The best order of 7 unequal ions in a quartic well

7 classical particles move on the x axis: 3 of kind A (charge q = 2, trap energy 0.5x⁴), 3 of kind B (charge q = 3, trap energy 0.75x⁴) and 1 of kind C (charge q = 6, trap energy 1.5x⁴). A pair at distance r adds qq′/r. Find the order in the ground state, and enclose its energy E₀.

Bounds, including the cost of other orders, are rounded outwards (lower ones down, upper ones up), and the closest rival's energy down and its slack up. Percentages come from the printed bounds.

In a fixed order each pair energy is convex in x′ − x, so it lies above its tangent at trial positions, a constant force qq′/r². The particles then decouple. With G the net force on one from the others, minimizing qx⁴/4 − Gx gives E ≥ E_trial − Σ [qx⁴/4 − Gx + ¾(G⁴/q)^(1/3)] for that whole order. Take ABBBACA at −2.21, −1.58, −0.89, −0.16, 0.5, 1.34, 2.18. For each later particle, a row gives the distance, the pair energy and the force on that particle.
A₁ | 0.63, 9.524, 15.117 | 1.32, 4.545, 3.444 | 2.05, 2.927, 1.428 | 2.71, 1.476, 0.545 | 3.55, 3.38, 0.952 | 4.39, 0.911, 0.208
B₂ | 0.69, 13.043, 18.904 | 1.42, 6.338, 4.463 | 2.08, 2.885, 1.387 | 2.92, 6.164, 2.111 | 3.76, 1.596, 0.424
B₃ | 0.73, 12.329, 16.889 | 1.39, 4.317, 3.105 | 2.23, 8.072, 3.62 | 3.07, 1.954, 0.637
B₄ | 0.66, 9.091, 13.774 | 1.5, 12, 8 | 2.34, 2.564, 1.096
A₅ | 0.84, 14.286, 17.007 | 1.68, 2.381, 1.417
C₆ | 0.84, 14.286, 17.007
particle | G | qx³ | slack
A₁ | −21.694 | −21.588 | 0.00019
B₂ | −12.172 | −11.833 | 0.0025
B₃ | −1.903 | −2.115 | 0.0032
B₄ | −0.09 | −0.012 | 0.0071
A₅ | 0.387 | 0.25 | 0.0056
C₆ | 14.683 | 14.437 | 0.00094
A₇ | 20.789 | 20.72 | 8.2×10⁻⁵
The rows' pair energies sum to 22.763 + 30.026 + 26.672 + 23.655 + 16.667 + 14.286, and the trap adds 33.232. The minimum for ABBBACA is therefore in [167.281, 167.302].

trial for ABBBACA | lower | upper | gap/E₀
equal spacing 0.7 from −2.2, matched to the equilibrium | 146 | 170 | 14%
equilibrium rounded to 0.1 | 159.5 | 167.6 | 4.8%
equilibrium rounded to 0.01 | 167.281 | 167.302 | 0.013%
equilibrium rounded to 0.001 | 167.288 | 167.300 | 0.0072%

The closest rival, ABBABCA, taken at −2.212, −1.582, −0.891, −0.253, 0.404, 1.346, 2.185, has the unbalanced forces 0.017, −0.055, 0.071, −0.054, 0.051, −0.056, 0.012, so it can't go below its energy less its slack, 167.3869 − 0.0043 = 167.3826. Certifying all 70 orders (up to reflection) at their equilibria, in interval arithmetic, took 0.09 s. The table has the lowest 14 and the highest two.
rank | order | spacings | E, at least
1 | ABBBACA | 0.63, 0.69, 0.73, 0.66, 0.84, 0.84 | 167.29943
2 | ABBABCA | 0.63, 0.69, 0.64, 0.66, 0.94, 0.84 | 167.3868
3 | ACAABBB | 0.84, 0.83, 0.57, 0.64, 0.70, 0.70 | 167.432
4 | ACABABB | 0.84, 0.83, 0.66, 0.63, 0.61, 0.70 | 167.537
5 | ABABBCA | 0.63, 0.60, 0.63, 0.75, 0.95, 0.84 | 167.570
6 | ACABBAB | 0.84, 0.84, 0.66, 0.73, 0.60, 0.61 | 167.660
7 | AABBBCA | 0.54, 0.60, 0.72, 0.76, 0.95, 0.84 | 167.669
8 | ACBAABB | 0.84, 0.94, 0.65, 0.55, 0.61, 0.70 | 167.670
9 | ABBAACB | 0.63, 0.69, 0.63, 0.57, 0.84, 0.92 | 167.725
10 | ACBABAB | 0.84, 0.94, 0.65, 0.63, 0.60, 0.61 | 167.752
11 | ABABACB | 0.63, 0.60, 0.62, 0.66, 0.85, 0.92 | 167.875
12 | AABBACB | 0.54, 0.60, 0.72, 0.66, 0.85, 0.92 | 167.968
13 | ACBBAAB | 0.84, 0.94, 0.75, 0.62, 0.52, 0.61 | 167.979
14 | BBAAACB | 0.70, 0.61, 0.54, 0.56, 0.84, 0.91 | 168.020
69 | AABCBAB | 0.54, 0.61, 0.95, 0.97, 0.62, 0.62 | 169.38
70 | BAACBAB | 0.61, 0.53, 0.84, 0.96, 0.62, 0.61 | 169.54
The first equilibrium's energy is at most 167.29944. So 167.29943 ≤ E₀ ≤ 167.29944, and the ground state is ABBBACA. Any inequivalent order costs at least 0.087 more, about 0.052% of E₀.